Two atoms in a one-dimensional trap with a point barrier

Atoms A and B of masses 1 and 1 move on a continuous line, each in a harmonic trap with ħ = ω = 1, at whose centre sits a fixed point barrier C. Pairs repel by gδ(x − x′), with g(AB) = 2, g(AC) = 3 and g(BC) = 2. E is the second level of even parity.

Bounds are rounded outwards (lower ones down, upper ones up); a tiny safety margin can shift even round values. Gaps come from the printed numbers.

In mass-scaled coordinates this is a plane oscillator, where a pair of reduced mass μ makes a δ line of strength γ = g√μ: 2√(1/2) = 1.4142 for AB, 3√1 = 3.0000 for AC and 2√1 = 2.0000 for BC. Each ordering fills a wedge of angle φ, with cos²φ = (1/2) × 1/1² = 1/2 (45.00°) for BAC, cos²φ = (1/2) × 1/1² = 1/2 (45.00°) for ABC and φ = 90° for ACB. Free levels are 1, 3, 3, 3, 5, 5, 5, 5, …, and hard cores on all three pairs give 1 + 180°/45.00° in BAC, so 3 ≤ E ≤ 5.

In the free states with (2, 0), (1, 1) and (0, 2) quanta along and across AB, √π V = 1.4142 × [[1, 0, 0], [0, 0, 0], [0, 0, 1/2]] + 3.0000 × [[3/8, 0.1768, 3/8], [0.1768, 3/4, 0.1768], [3/8, 0.1768, 3/8]] + 2.0000 × [[3/8, −0.1768, 3/8], [−0.1768, 3/4, −0.1768], [3/8, −0.1768, 3/8]] ≈ [[3.289, 0.177, 1.875], [0.177, 3.750, 0.177], [1.875, 0.177, 2.582]], with eigenvalues 1.027, 3.696 and 4.898, so first order estimates 3 + 1.027/√π = 3.579.

Weinstein weakens each line by letting it act on only n Hermite modes. With G their free resolvent, each negative eigenvalue of 1/γ + G(ε) is a level lifted above ε. Take ε = 3.09 and the mode exp(−x²/2), which leaves 2.59 for the motion across. On one line G = Γ(−1.045)/2Γ(−0.545) = −3.0607. Between lines √π G = Σⱼ C(2j, j) 4⁻ʲ cos²ʲφ/(2j + 1 − ε):
AB and AC: −1/2.09 − (1/4)/0.09 + (3/32)/1.91 + (5/128)/3.91 + (35/2048)/5.91 + …, so the whole series gives G = −1.8013
AB and BC: −1/2.09 − (1/4)/0.09 + (3/32)/1.91 + (5/128)/3.91 + (35/2048)/5.91 + …, so G = −1.8013
AC and BC: −1/2.09, so G = −0.2699.
On AB, AC and BC, 1/γ + G = [[0.7071 − 3.0607, −1.8013, −1.8013], [−1.8013, 0.3333 − 3.0607, −0.2699], [−1.8013, −0.2699, 0.5000 − 3.0607]], with eigenvalues −5.20, −2.37 and −0.070. Of four free levels under 3.09, one can stay, so E ≥ 3.09. At 3.14, [[−1.224, −1.234, −1.234], [−1.234, −1.597, −0.264], [−1.234, −0.264, −1.431]] lifts two of four, too few.

Rayleigh–Ritz with polynomials in each wedge's polar coordinates gives upper bounds. Gaps are relative to the shift from 3, about 0.558.
n | trial functions | lower | upper | gap | time
1 | 7 | 3.09 | 4.35 | 226% | 0.11 s
2 | 19 | 3.554 | 3.587 | 5.9% | 0.14 s
4 | 61 | 3.55708 | 3.55781 | 0.13% | 0.17 s
8 | 127 | 3.55756 | 3.55776 | 0.036% | 0.24 s
16 | 271 | 3.557696 | 3.557757 | 0.011% | 0.51 s
32 | 433 | 3.557736 | 3.557757 | 0.0038% | 1.4 s
So 3.557736 ≤ E ≤ 3.557757. Eight modes give 3.000 without AB (whose trial ⟨V⟩ is 0.427), 3.357 without AC (whose trial ⟨V⟩ is 0.039) and 3.370 without BC (whose trial ⟨V⟩ is 0.077).

The same methods enclose the other low levels of this symmetry.
level | free | bounds (lower at n = 8) | all cores hard
lowest | 1 | [2.5123, 2.5137] | 1 + 180°/90.00° ≈ 3.000 in ACB
third | 3 | [4.139308, 4.139317] | 1 + 180°/45.00° ≈ 5.000 in ABC
fourth | 3 | [4.4011, 4.4050] | 3 + 180°/90.00° ≈ 5.000 in ACB
fifth | 5 | [5.000000, 5.000001] | 1 + 360°/90.00° ≈ 5.000 in ACB
sixth | 5 | [5.48092, 5.48141] | 3 + 180°/45.00° ≈ 7.000 in BAC

Scaling all couplings:
g(AB), g(AC), g(BC) | lower at n = 16 | upper
0.2, 0.3, 0.2 | 3.0565174 | 3.0565177
1, 1.5, 1 | 3.276263 | 3.276282
4, 6, 4 | 3.996236 | 3.996292
20, 30, 20 | 4.7470475 | 4.7470507